Exact dimer ground states of a spin-(½, ½, 3/2) chain with one dimer and a lone spin per cell

Each cell n ∈ ℤ has spins aₙ, bₙ and cₙ of lengths ½, ½ and 3/2 (ħ = 1), in that order. With Tₙ = aₙ + bₙ,

H = D + λV, D = Σₙ 0.5 Tₙ², V = Σₙ [bₙ·Tₙ₊₁ + 2 cₙ·Tₙ + aₙ₊₁·Tₙ].

Singlets on these dimers have energy 0. Bracket the range −λ₋ ≤ λ ≤ λ₊ in which no state is lower.

Bounds are rounded outwards (lower ones down, upper ones up), but values after ≈ are rounded to the nearest. Percentages come from the printed bounds.

If C is a spin, or a sum of spins, outside a dimer of total spin T, and has length at most ℓ, then −r T²/2 ≤ C·T ≤ ℓ T²/2, with r = 1 for ℓ = ½ and ℓ + 1 otherwise, the triplet being the worst case. H ≥ 0 as long as each dimer's term in D pays for its terms in λV.

For λ > 0, the terms of V, grouped by dimer, obey (bₙ₋₁ + cₙ + aₙ₊₁)·Tₙ + cₙ·Tₙ ≥ −(7/2 + 5/2) Tₙ²/2, so λ₊ ≥ 1/6. H is also the sum of the translates of

0.5 T₂² + λ[b₁·T₂ + 2 c₂·T₂ + a₃·T₂],

which on b₁…a₃ first turns negative at |λ| = 0.1742 for total spin 0, 0.1742 for 1, 0.1742 for 2 and 0.1742 for 3 (and no sooner for any other), so λ₊ ≥ 0.174.

Any state with ⟨λV⟩ < 0 wins once |λ| > ⟨D⟩/|⟨V⟩|. Trial states that gained little or nothing are left out. As a product state that repeats every two cells, couple c₁ with a₁ + b₁ (spin 1) to total spin ½, pointing up, so that, for example, ⟨a₁·c₁⟩ = −5/4, ⟨cᶻ₁⟩ = 5/6 and ⟨aᶻ₁⟩ = −1/6; likewise c₂ with a₂ + b₂, pointing down. Per cell this has ⟨D⟩ = 1 and ⟨V⟩ = −46/9, so λ₊ ≤ 9/46 ≈ 0.1957. The best state of a finite run, with singlets and unpolarized lone spins elsewhere, gives λ₊ ≤ 0.1869 on a₁…c₂ (total spin 0), 0.1857 on a₁…b₃ (0) and 0.1829 on a₁…c₃ (½). Matrix-product states of bond dimension χ give λ₊ ≤ 0.9753/5.4126 ≤ 0.1802 (χ = 4), 0.9508/5.3234 ≤ 0.1787 (χ = 8), 0.9059/5.0968 ≤ 0.1778 (χ = 16) and 0.8908/5.0174 ≤ 0.1776 (χ = 32). Sharing each term among its copies in a cluster, equally or optimally, gives these lower bounds on λ₊:

best cluster tried of each length | equal shares | optimized | short of 0.1776 by | time
a₁…b₂ | 0.098 | 0.162 | 8.8% | 0.02 s
b₁…a₃ | 0.1741 | 0.1741 | 2.0% | 0.02 s
a₁…a₃ | 0.1693 | 0.1741 | 2.0% | 0.06 s
b₁…c₃ | 0.1693 | 0.1741 | 2.0% | 0.2 s
b₁…a₄ | 0.1742 | 0.1742 | 1.9% | 0.7 s
a₁…a₄ | 0.1715 | 0.1749 | 1.5% | 6 s

So 0.1749 ≤ λ₊ ≤ 0.1776. The lower bound comes from the row a₁…a₄, and the upper from the state with χ = 32, by separate certificates that are not printed.

For λ < 0, the terms of −V, grouped by dimer, obey −(bₙ₋₁ + cₙ + aₙ₊₁)·Tₙ − cₙ·Tₙ ≥ −(5/2 + 3/2) Tₙ²/2, so λ₋ ≥ 1/4.

As a product state that repeats every cell, point a₁, b₁, c₁ up. Per cell this has ⟨D⟩ = 1 and ⟨V⟩ = 4, so λ₋ ≤ 1/4. So λ₋ = 1/4 exactly.